Weighted clusters for the spin-1 bilinear-biquadratic model on a modulated diamond lattice, J = (−1, −0.3, −0.2), b = 2

Spins 1 sit on an infinite diamond lattice with a periodic pattern of couplings. Its 3D cell has four sites (A1, A2, B1, B2), and B2(0,0,1) is B2 shifted by (0,0,1) cells. Each cell's eight bonds form three symmetry classes:
class 1, J₁ = −1: A1–A2 (making dimers)
class 2, J₂ = −0.3: B1–B2(0,0,1) (making dimers)
class 3, J₃ = −0.2: A1–B1, A1–B1(1,0,0), A1–B1(0,1,0), A2–B2, A2–B2(0,1,0), A2–B2(−1,1,0) (making sheets)
H = Σ J [Sᵢ·Sⱼ + b (Sᵢ·Sⱼ)²] counts each bond once, with b = 2 and ħ = 1. Bound the ground-state energy per site, e.

Bounds are rounded outwards (lower ones down, upper ones up), and a tiny safety margin can shift even round values. Gaps and percentages come from the printed numbers.

Let c₁, c₂, c₃ be the means of ⟨S·S⟩ over each class and q₁, q₂, q₃ those of ⟨(S·S)²⟩ over each class. Then e = −0.25 c₁ − 0.075 c₂ − 0.3 c₃ − 0.5 q₁ − 0.15 q₂ − 0.6 q₃. One bond has S·S = −2, −1, 1 at total spin 0, 1, 2, with levels −6, −1, −3 in class 1; −1.8, −0.3, −0.9 in class 2; −1.2, −0.2, −0.6 in class 3. Term by term, e ≥ −(1/4) × 6 − (1/4) × 1.8 − (3/2) × 1.2 = −3.7500.

Any state bounds e from above. These repeat a unit along the given cell vectors, perhaps with commuting or disjoint gates on top, so that interval arithmetic can evaluate them on the infinite lattice.
optimized unit | repeated by | e ≤
four unentangled spins | (1,0,0) (0,1,0) (0,0,1) | −2.5 + 10⁻⁶
one 8-site cluster | (1,0,0) (1,−1,1) (1,−2,0) | −2.7690
two 8-site clusters joined by four 3-site and two 2-site gates | (2,0,0) (1,0,1) (0,2,0) | −2.7754

For Anderson's cluster bound, spread one cell's total couplings, −1 for c₁, −0.3 for c₂, −1.2 for c₃, −2 for q₁, −0.6 for q₂ and −2.4 for q₃, over the matching terms in a cluster, to make an operator W. Averaged over its symmetry copies, ⟨W⟩ = 4e in the ground state, so e ≥ λ/4 for its lowest eigenvalue λ. The weights can be tuned, and other terms added with weights that cancel over equivalent places, since neither changes that average. These are five of 19 clusters tried with tuned weights, each the best trade-off of bound and simplicity in its size range, except IV, picked as a weaker contrast:
I, a class-3 bond with two of its six neighbours and one further site: A1, B1, A2, B2(0,0,1), B2(0,1,0)
II, a class-3 bond with four of its six neighbours: A1, B1, A2, B2(0,0,1), B1(1,0,0), B1(0,1,0)
III, A1 with its four neighbours and three further sites: A1, A2, B1, B1(1,0,0), B1(0,1,0), B2(0,0,1), B2(1,0,1), B2(0,1,1)
IV, B1 with its four neighbours and three further sites: B1, B2(0,0,1), A1, A1(−1,0,0), A1(0,−1,0), A2, A2(−1,0,0), A2(0,−1,0)
V, a class-3 bond with its six neighbours and two further sites: A1, B1, A2, B2(0,0,1), A1(−1,0,0), A1(0,−1,0), B1(1,0,0), B1(0,1,0), B2(1,0,1), B2(0,1,1)

The table has certified lower bounds on e, with the number of free weights in brackets. The gap is from a row's best bound to the best trial state's energy, relative to 1.1087, that state's depth below the infinite-temperature energy −5/3.
cluster | sites | bonds by class | equal weights | tuned weights | added pair terms | added four-site terms | gap | seconds
I | 5 | 1+1+2 | −2.9488 | −2.9445 (2) | −2.9445 (4) | none free | 15% | 0.1
II | 6 | 1+1+3 | −2.9200 | −2.8953 (2) | −2.8676 (6) | −2.8673 (11) | 8.3% | 0.3
III | 8 | 1+3+3 | −2.8646 | none free | −2.8621 (2) | none free | 7.8% | 0.5
IV | 8 | 3+1+3 | −2.9180 | none free | −2.9179 (2) | none free | 13% | 0.5
V | 10 | 1+3+5 | −2.9958 | −2.8563 (6) | −2.8453 (26) | not run | 6.3% | 43
On V, tuned weights close 63% of the gap from −2.9958 and added pair terms 5.0%. The 6 sites of II beat the 8 of IV by 0.0506.

Number the sites of III from 1 to 8. Each row's terms share its weight evenly.
for | terms | weight
c₁ | 1–2 | −1
c₂ | 3–6, 4–7, 5–8 | −0.3
c₃ | 1–3, 1–4, 1–5 | −1.2
q₁ | 1–2 | −2
q₂ | 3–6, 4–7, 5–8 | −0.6
q₃ | 1–3, 1–4, 1–5 | −2.4
For total Sᶻ = 0, 1, 2, 3, 4, W's lowest levels are −11.4583, −11.3147, −11.3147, −11.0538, −11.0538, and no other sector goes below the least of them. Interval Cholesky factorization proves W ≥ −11.4583, so e ≥ −2.8646.

That optimum still tells apart operators that the lattice makes equivalent. Added terms equalize the set below, the best of up to four tried, using one of the two further free weights.
added terms | mean beforehand | weight
(S·S)² on 3–4, 3–5, 4–5 | 1.874 | −0.17
(S·S)² on 6–7, 6–8, 7–8 | 1.947 | 0.17
The six earlier weights are now −1, −0.3, −1.2, −2, −0.6, −2.4. With this rounding, W ≥ −11.4484, so e ≥ −2.8621, a gain of 0.0025.

The best lower bound is the table's entry for V with added pair terms, whose certificate isn't printed. So −2.8453 ≤ e ≤ −2.7754, which is 0.2754 to 0.3453 below the unentangled state's −2.5. Diagonalizing 12 sites with periods (2,−1,0) (1,0,1) (1,−2,0) gives an uncertified −2.8444.
uncertified mean | optimum of cluster V | best trial state | difference × coefficient in e
c₁ | −1.6116 | −1.6499 | 0.0096
c₂ | −1.4029 | −1.0814 | −0.0241
c₃ | −0.1249 | −0.0630 | −0.0186
q₁ | 3.6085 | 3.6463 | −0.0189
q₂ | 3.3915 | 3.0687 | 0.0484
q₃ | 1.7963 | 1.6741 | 0.0733
The last column adds up to 0.0697, which differs from cluster V's gap of 0.0699 owing to rounding.

Reusing cluster III, without added terms, at other values of b gives these bounds, beside some of its uncertified means:
b | e ≥ | q₁ | q₂ | q₃
0.5 | −0.9376 | 1.00 | 1.00 | 1.00
1 | −1.2501 | 1.72 | 1.72 | 1.72
1.5 | −2.0290 | 3.15 | 2.85 | 2.11
2.5 | −3.7208 | 3.62 | 3.66 | 1.81
3 | −4.5846 | 3.68 | 3.76 | 1.76
4 | −6.3206 | 3.73 | 3.83 | 1.73
Used as a trial state at another b, the original ground state has energy e + (−0.25 q₁ − 0.075 q₂ − 0.3 q₃)(b − 2), which can't be below that row's bound. Since e ≤ −2.7754, b = 4 gives 0.25 q₁ + 0.075 q₂ + 0.3 q₃ ≤ (−6.3206 + 2.7754)/(−2) ≤ 1.773 and b = 1 gives 0.25 q₁ + 0.075 q₂ + 0.3 q₃ ≥ (−1.2501 + 2.7754)/1 ≥ 1.525.